Magnetization steps of spins 1/2 on an elongated square bipyramid

All 10 sites have spin s = 1/2. H = Σ J Sᵢ·Sⱼ over 20 bonds:
J = 1 on 1–2, 1–4, 1–5, 1–9, 2–3, 2–6, 2–9, 3–4, 3–7, 3–9, 4–8, 4–9, 5–6, 5–8, 5–10, 6–7, 6–10, 7–8, 7–10, 8–10
Bound the lowest energy E(S) of each total spin. With M the total Sᶻ, which M are provably the ground state's in H − hM?

Bounds on E(S) are rounded outwards (lower ones down, upper ones up). Gaps, steps and percentages come from the printed numbers.

The polarized state has E(5) = 20×0.25 = 5. A magnon Σ uᵢS⁻ᵢ lowers this by ε if εuᵢ = Σⱼ J sⱼ(uᵢ − uⱼ). Here Σⱼ J sⱼ is 2 on every site, which leads to ε(ε − 3/2)²(ε − 5/2)⁴(ε − 7/2)(ε² − (7/2)ε + 2) = 0. The largest ε is 3.5. Magnons are bosons whose hard cores and SᶻSᶻ repulsion (J > 0) only raise the energy, so E(5 − k) ≥ 5 − 3.5k, and ε is the saturation field. A mode with this ε has u = 1 on {1,3,6,8} and −1 on {2,4,5,7}, and 0 elsewhere.

For S = 2, split H − 2M into solvable pieces and their symmetry images, whose minima add up to a lower bound. S(A) sums the spins on the sites A, and a ⊗ b → c gives the sizes of two spins and of their sum. M′ is a piece's own M:
  0.25 S(1,2,9)² − 0.5M′ is least at spin 1/2: 0.25×0.75 − 0.5×(1/2) = −0.0625 [8 images]
  0.5 S(1,6)·S(2,5) − 0.5M′ is least at 1 ⊗ 1 → 0: 0.5×(−2) − 0.5×0 = −1; likewise S(1,8)·S(4,5), S(2,7)·S(3,6) and S(3,8)·S(4,7)
Bonds in several pieces get their full J: 2×0.5 = 1 on 1–2, 1–5, 1–9 (and bonds equivalent by symmetry). The pieces' fields total 4×0.5 = 2 on every site. Subtract the squares' s(s+1) terms, 4.5. The sum is −8×0.0625 − 4×1 − 4.5 = −9, so at M = S, E(S) ≥ −9 + 2S.

A moment bound minimizes ⟨H⟩ requiring only ⟨O†O⟩ ≥ 0 for spin polynomials O of a given degree (at degree 3, scalars and vectors on connected sites), and that S² acts as S(S+1) in the moments used. From degree 2 it also uses two facts about a sector's lowest state: ⟨[H, Sᵢ·Sⱼ×Sₖ]⟩ = 0, and ⟨[O, [H, O]]⟩ ≥ 0 for O = Σ c Sᵢ·Sⱼ. At S = 2 the sizes are 8 (<0.1 s), 73 (0.1 s) and 291 (0.3 s) moments. Certified bounds on E(S), with the pieces retuned for each S:
S | multiplets | magnons ≥ | pieces ≥ | degree 1 ≥ | degree 2 ≥ | degree 3 ≥ | trial ≤
4 | 9 | 1.500 | 1.500 | −3.812 | 1.499 | 1.499 | 1.500
3 | 35 | −2.000 | −2.000 | −6.376 | −1.443 | −1.417 | −1.416
2 | 75 | −5.500 | −5.000 | −8.186 | −3.615 | −3.570 | −3.550
1 | 90 | −9.000 | −7.000 | −9.251 | −5.000 | −4.961 | −4.952
0 | 42 | −12.500 | −7.000 | −9.751 | −5.401 | −5.323 | −5.322

Relative to the spectrum's width, about 5 + 5.322 = 10.322, the worst gaps to the trial energies are 70% for magnons (at S = 0), 20% for pieces (at S = 1), 51% for degree 1 (at S = 4), 0.77% for degree 2 (at S = 0) and 0.19% for degree 3 (at S = 2).

M = S is lowest wherever its trial energy − hS is below the lower bound − hS′ of every other spin S′. That proves these steps below saturation:
  M = 0 between h = 0 and −4.961 + 5.322 = 0.361
  M = 1 between h = −4.952 + 5.323 = 0.371 and −3.57 + 4.952 = 1.382
  M = 2 between h = −3.55 + 4.961 = 1.411 and −1.417 + 3.55 = 2.133
  M = 3 between h = −1.416 + 3.57 = 2.154 and 1.5 + 1.416 = 2.916
  M = 4 between h = 1.5 + 1.417 = 2.917 and 5 − 1.5 = 3.5
The widest of these, at 1/5 of the full M, spans 29% of the saturation field.